Stretching zero-point energy of FCP

Consider the 2 bonds of FCP, leaving out all other motion: 1 is C–F (1.277 Å, a = 2.2 Å⁻¹); 2 is C–P (1.540 Å, a = 1.81 Å⁻¹). With Δrᵢ a bond's extension and aᵢ its Morse parameter, let xᵢ = aᵢΔrᵢ ∈ ℝ, pᵢ = −i∂/∂xᵢ and yᵢ = 1 − exp(−xᵢ). Wilson's kinetic matrix and B3LYP/def2-TZVPP force constants, rounded and without couplings under 0.4%, give symmetric matrices g and f. In cm⁻¹, H = p·gp + y·fy, with

p·gp = 11.09p₁² + 6.385p₂² − 11.19p₁p₂,
y·fy = 42830y₁² + 71160y₂² + 4352y₁y₂.

Bound its lowest eigenvalue E. All claims are about this model, not about experiment.

Bounds, including any figure marked "at least" or "at most", are rounded outwards (lower ones down, upper ones up); within lower bounds, ε and d·η/2 are rounded up, and the bonds' energies down, while the full N is shrunk slightly. The percentages below come from the printed numbers.

Uncoupled, each bond would be a Morse oscillator with energy √(gᵢᵢfᵢᵢ) − gᵢᵢ/4, in all 686.419 + 672.464 = 1358.883. Since |2gᵢⱼpᵢpⱼ| ≤ ε(gᵢᵢpᵢ² + gⱼⱼpⱼ²) for ε = |gᵢⱼ|/√(gᵢᵢgⱼⱼ), and likewise for f, paying for the cross terms leaves the shares (0.335, 0.335) of the gᵢᵢ and (0.96, 0.96) of the fᵢᵢ. So E ≥ 389.91 + 381.72 = 771.63, and with one quantum in bond 2 the next level is at least 1531.87.

Completing a square with any vector field F(x) gives p·gp ≥ div F − F·g⁻¹F. Take F = N(y − η) for a matrix N with diagonal d, so that div F = Σdᵢ(1 − yᵢ), and put η = f⁻¹d/2. What remains is a quadratic form, and

E ≥ tr N − d·η/2 whenever f − Nᵀg⁻¹N ⪰ 0.

For N = diag(408.7, 395.8) that matrix has the pivots 15800, 32.0, and E ≥ 804.5 − 1.47. The choice N = √(gf) makes the matrix vanish. Its trace is half the sum of the harmonic frequencies 804.4, 1724.2, which before their rounding is at least 1264.29. It has d = (640.31, 623.99) and η = (0.00726, 0.00416), whose unrounded values give d·η/2 ≤ 3.63. A rounded version that passes the test exactly is N = [640.3, −295.82; −178.55, 623.98], which gives 1260.65.

From above, take the product of exp(−bᵢ(1 − mᵢ)xᵢ + bᵢyᵢ), with b = (62.15, 105.6) and means ⟨y⟩ = m = (0.00782, 0.0045). Its energy is 677.54 (kinetic) + 677.29 (variances) + 4.21 (m·fm). Ritz's method multiplies it by polynomials in y. Each distance below is to the best opposite bound, 1260.9198 or 1260.9250, relative to the anharmonic correction 3.63.

method | bound | distance | time
N diagonal | ≥ 803.03 | 12600% | 20 ms
N full (4 entries) | ≥ 1260.66 | 7.3% | 1 ms
degree 0 (1 function) | ≤ 1359.1 | 2700% | 10 ms
degree 2 (6 functions) | ≤ 1270.2 | 256% | 10 ms
degree 4 (15 functions) | ≤ 1262.0 | 30% | 10 ms
degree 6 (28 functions) | ≤ 1261.06 | 3.9% | 10 ms
degree 8 (45 functions) | ≤ 1260.942 | 0.61% | 10 ms
degree 12 (91 functions) | ≤ 1260.9250 | 0.14% | 20 ms

Temple's inequality, with the variance 1.388 at degree 12 and the next level's bound 1531.87, gives E ≥ 1260.9198. That beats the full N. So 1260.9198 ≤ E ≤ 1260.9250 for FCP, and the uncoupled value is too high by at least 97.

Relative to the diagonal, bonds 1 and 2 are coupled by −0.665 in g and 0.039 in f, and their y's have correlation −0.396 in the Ritz state. Ignoring it costs at most 460 from below (N diagonal) and at most 99 from above (a product).

Gaps and ratios use the printed bounds unless stated. Intermediate decimals and uncertified values are each rounded from full precision. The final lower bound is from Temple's inequality. The rounded N that is printed proves less.